Casimir inequalities for a spin-½ Heisenberg strip with five sites and two triangles per cell

Each cell n ∈ ℤ has spins aₙ, bₙ, cₙ, dₙ and fₙ of length ½ (ħ = 1), and

H = Σₙ [aₙ·bₙ + aₙ·cₙ + bₙ·dₙ + cₙ·dₙ + bₙ·cₙ + cₙ·fₙ + fₙ·bₙ₊₁].

Bound the ground-state energy per cell, e, in exact rationals by adding angular momenta.

Bounds and percentage ranges are rounded outwards (lower ends down, upper ends up), but a fraction's decimal after ≈ is rounded to the nearest. The gap and percentages come from the printed bounds.

Averaged over n, let x = ⟨aₙ·bₙ + aₙ·cₙ + bₙ·dₙ + cₙ·dₙ⟩/4, y = ⟨bₙ·cₙ⟩ and z = ⟨cₙ·fₙ + fₙ·bₙ₊₁⟩/2, so that e = 4x + y + 2z. A block here is two groups of spins, with one coupling inside each and one between them. The pairs in a group of total length A add up to [A(A + 1) − Σs(s + 1)]/2, and groups of lengths A ≥ B have a scalar product in [−B(A + 1), AB]. A block's lowest level, averaged over its images under the lattice's symmetries, is a linear inequality on the means, and a linear program combines these.

Single bonds give x ≥ −3/4, y ≥ −3/4 and z ≥ −3/4, so e ≥ −3 − 3/4 − 3/2 = −21/4 = −5.25.

Blocks of three spins:
- a₁·(b₁ + c₁) ≥ −½×(1 + 1), so x ≥ −1/2 (the last optimum had −3/4).
- (a₁ + b₁ + c₁)² ≥ 3/4 (spin ½ or more) puts its three pairs' sum at or above (3/4 − 3×3/4)/2, so 2x + y ≥ −3/4 (was −9/4).
- f₁·(c₁ + b₂) ≥ −½×(1 + 1), so z ≥ −1/2 (was −3/4).
Then e = 2x + (2x + y) + 2z ≥ −1 − 3/4 − 1 = −11/4 = −2.75. An optimal point is x = −1/2, y = 1/4, z = −1/2.

Blocks of four spins:
- c₁·(a₁ + d₁ + f₁) ≥ −½×(3/2 + 1), so 2x + z ≥ −5/4 (was −3/2).
Then e = (2x + y) + (2x + z) + z ≥ −3/4 − 5/4 − 1/2 = −5/2 = −2.5. An optimal point is x = −3/8, y = 0, z = −1/2. Such blocks of five or six gain nothing in x, y and z alone.

Bring in the uncoupled p = ⟨aₙ·fₙ + dₙ·fₙ + fₙ·aₙ₊₁ + fₙ·dₙ₊₁⟩/4, q = ⟨aₙ·dₙ⟩ and r = ⟨bₙ·fₙ + fₙ·cₙ₊₁⟩/2, which must cancel in the end:
- With a₁ + b₁ + d₁ + f₁ of length 0, 1 or 2, 4 c₁·(a₁ + b₁ + d₁ + f₁) + a₁·b₁ + a₁·d₁ + a₁·f₁ + b₁·d₁ + b₁·f₁ + d₁·f₁ is at least 0 − 3/2 = −3/2, −4 − 1/2 = −9/2 or −6 + 3/2 = −9/2, so 10x + 4y + 4z + 2p + q + r ≥ −9/2.
- With b₂ + c₂ of length 0 or 1, (b₂ + c₂)·(f₁ + a₂ + d₂ + f₂) + 3 b₂·c₂ is at least 0 − 9/4 = −9/4 or −3 + 3/4 = −9/4, so 4x + 3y + 2z + 2r ≥ −9/4.
- With a₁ + d₁ + f₁ of length ½ or 3/2, 3 c₁·(a₁ + d₁ + f₁) + a₁·d₁ + a₁·f₁ + d₁·f₁ is at least −9/4 − 3/4 = −3 or −15/4 + 3/4 = −3, so 6x + 3z + 2p + q ≥ −3.
- With a₁ + b₁ + d₁ of length ½ or 3/2, −3 f₁·(a₁ + b₁ + d₁) + a₁·b₁ + a₁·d₁ + b₁·d₁ is at least −3/4 − 3/4 = −3/2 or −9/4 + 3/4 = −3/2, so 2x − 6p + q − 3r ≥ −3/2.
- a₁·d₁ ≤ ½×½, so q ≤ 1/4.
Then e = (1/7)(10x + 4y + 4z + 2p + q + r) + (1/7)(4x + 3y + 2z + 2r) + (2/7)(6x + 3z + 2p + q) + (1/7)(2x − 6p + q − 3r) + (2/7)z − (4/7)q ≥ −9/14 − 9/28 − 6/7 − 3/14 − 1/7 − 1/7 = −65/28 ≈ −2.3214. An optimal point is x = −41/112, y = 1/7, z = −1/2, p = 25/112, q = 1/4, r = −3/28.

All two-group blocks of up to six among seven consecutive spins (ordered a₁, b₁, c₁, d₁, f₁, a₂, …), with 15 unknowns, stay at −65/28. The uncoupled p, q and r were picked with hindsight, by trying subsets of the means in this program's certificate.

From above, take products of blocks in which two groups at full length are coupled to their least total spin. The projection theorem gives the moments, and a bond between blocks has their product. Periods of 1 and 2 cells were searched.
- Single spins, repeated every cell: point a₁, d₁, f₁ up and b₁, c₁ down. Then x = −1/4, y = 1/4 and z = −1/4, so e ≤ −5/4 = −1.25.
- Pairs, repeated every cell: couple a₁ with b₁ to a singlet, so that ⟨a₁·b₁⟩ = −3/4; likewise c₁ with d₁; point f₁ up. Then x = (−2×3/4 + 2×0)/4 = −3/8, y = 0 and z = 0, so e ≤ −3/2 = −1.5.
- Up to five spins, repeated every two cells: couple a₁ + d₁ (spin 1) with b₁ + c₁ (spin 1) to a singlet, so that, for example, ⟨a₁·b₁⟩ = −1/2; couple f₁ + a₂ (spin 1) with b₂ to total spin ½, pointing up, so that, for example, ⟨f₁·b₂⟩ = −1/2, ⟨fᶻ₁⟩ = 1/3 and ⟨bᶻ₂⟩ = −1/6; likewise d₂ + f₂ with c₂, pointing up. Then x = (−6×1/2 − 2×1/18)/8 = −7/18, y = (1/4 + 1/36)/2 = 5/36 and z = (2×0 − 2×1/2)/4 = −1/4, so e ≤ −23/12 ≈ −1.9167.

Numerically, locally translation-invariant density matrices on 11 spins certify e ≥ −2.2090 (0.7 s for the best cluster tried), and a matrix-product state of bond dimension 32 certifies e ≤ −2.2060 (0.5 s). The gap between the rational bounds −65/28 and −23/12 is 0.405, about 18% of |e| ≈ 2.2060. By the numerical bounds, the rational lower bound's own error is 27 to 29% of that gap.

The matrix-product state has x = −0.3966, y = 0.1598, z = −0.3898, p = 0.1782, q = 0.2500 and r = −0.0855 (uncertified). Its excess over −65/28 is the sum of each inequality's slack times its multiplier:

inequality | slack | multiplier | product
10x + 4y + 4z + 2p + q + r ≥ −9/2 | 0.1349 | 1/7 | 0.0193
4x + 3y + 2z + 2r ≥ −9/4 | 0.1924 | 1/7 | 0.0275
6x + 3z + 2p + q ≥ −3 | 0.0574 | 2/7 | 0.0164
2x − 6p + q − 3r ≥ −3/2 | 0.1441 | 1/7 | 0.0206
z ≥ −1/2 | 0.1102 | 2/7 | 0.0315
q ≤ 1/4 | 0.0000 | 4/7 | 0.0000

These products, from the rounded means, add up to 0.1153.

With coupling J on the z bonds, e = 4x + y + 2Jz. Leaving out the uncoupled pairs, the inequalities above give:

J | optimal x, y, z | e ≥
0 to 1/2 | −1/2, 1/4, −1/4 | −7/4 − (1/2)J
1/2 to 4 | −3/8, 0, −1/2 | −3/2 − J